An electron in a tetragonal nanocrystal with 12 facets

In nm, the crystal is cut out by x ≤ 4 and x + y + 2z ≤ 8, with their images under all sign changes and the exchange of x and y. Bound the lowest eigenvalue λ of the continuum −∇² with hard walls, and the confinement energy 38.1λ/m meV for an effective mass of m = 0.04 electron masses.

Bounds are rounded outwards (lower ones down, upper ones up). Gaps, percentages and energies in meV come from the printed bounds.

facet | copies | corners | area | distance from (0, 0, 0) | copies×area/distance
x = 4 | 4 | (4, 0, −2), (4, 4, 0), (4, 0, 2), (4, −4, 0) | 16 | 4 | 16
x + y + 2z = 8 | 8 | (0, 0, 4), (4, 0, 2), (4, 4, 0), (0, 4, 2) | 8√6 | 4√6/3 | 48

The volume is 256/3 + 512/3 = 256, and a ball of that volume has a lower level (Faber–Krahn), so λ ≥ 0.6361. A trial state that is constant on scaled copies of the surface gives λ ≤ π²Σ(area/distance)/(3×volume) ≈ π²×64.000/(3×256.00), at most 0.8225.

The section at height z or −z has the area S = 64 − 8z² for 0 ≤ z ≤ 2 and 128 − 64z + 8z² for 2 ≤ z ≤ 4. By Faber–Krahn in the plane it costs at least V = (2.4048255…)²π/S, so the lowest level of −f″ + Vf is a lower bound. With each slab's least V, integrate −f″ + Vf = 0.561f downwards from f(4) = 0:

down to z | largest S | V ≥ | −f′/f
3.75 | 0.5000 | 36.3 | 6.61
3.5 | 2.000 | 9.08 | 3.50
3.25 | 4.500 | 4.03 | 2.37
3 | 8.000 | 2.27 | 1.77
2.75 | 12.50 | 1.45 | 1.39
2.5 | 18.00 | 1.00 | 1.11
2.25 | 24.50 | 0.741 | 0.906
2 | 32.00 | 0.567 | 0.740
1.75 | 39.50 | 0.459 | 0.603
1.5 | 46.00 | 0.394 | 0.487
1.25 | 51.50 | 0.352 | 0.387
1 | 56.00 | 0.324 | 0.299
0.75 | 59.50 | 0.305 | 0.218
0.5 | 62.00 | 0.293 | 0.143
0.25 | 63.50 | 0.286 | 0.071
0 | 64.00 | 0.283 | 0.0012

With no node and f still growing at the middle, λ ≥ 0.561. Among states even under x → −x, y → −y and z → −z, Liu's Crouzeix–Raviart bound (9836 faces) puts the first two levels above 0.666 and 1.79. Given the second, Lehmann–Goerisch turns each Ritz upper bound into a lower one, here with polynomials on 50 tetrahedra:

degree | functions | lower | upper | gap/upper | time
2 | 78 | 0.6964 | 0.7032 | 0.97% | 20 ms
3 | 248 | 0.69892 | 0.69930 | 0.054% | 40 ms
4 | 572 | 0.699064 | 0.699136 | 0.010% | 70 ms
6 | 1882 | 0.6990964 | 0.6991060 | 0.0014% | 0.3 s

With 0.6990964 ≤ λ ≤ 0.6991060, the energy is 665.889 to 665.899 meV, of which Faber–Krahn proves 91% and the slices 80%. The lowest level that is odd under x → −x lies in [1.30763, 1.30782], by the same method, so it is 579.61 to 579.81 meV higher. The lowest level that is odd under z → −z lies in [1.64436, 1.64472], by the same method, so it is 900.35 to 900.71 meV higher.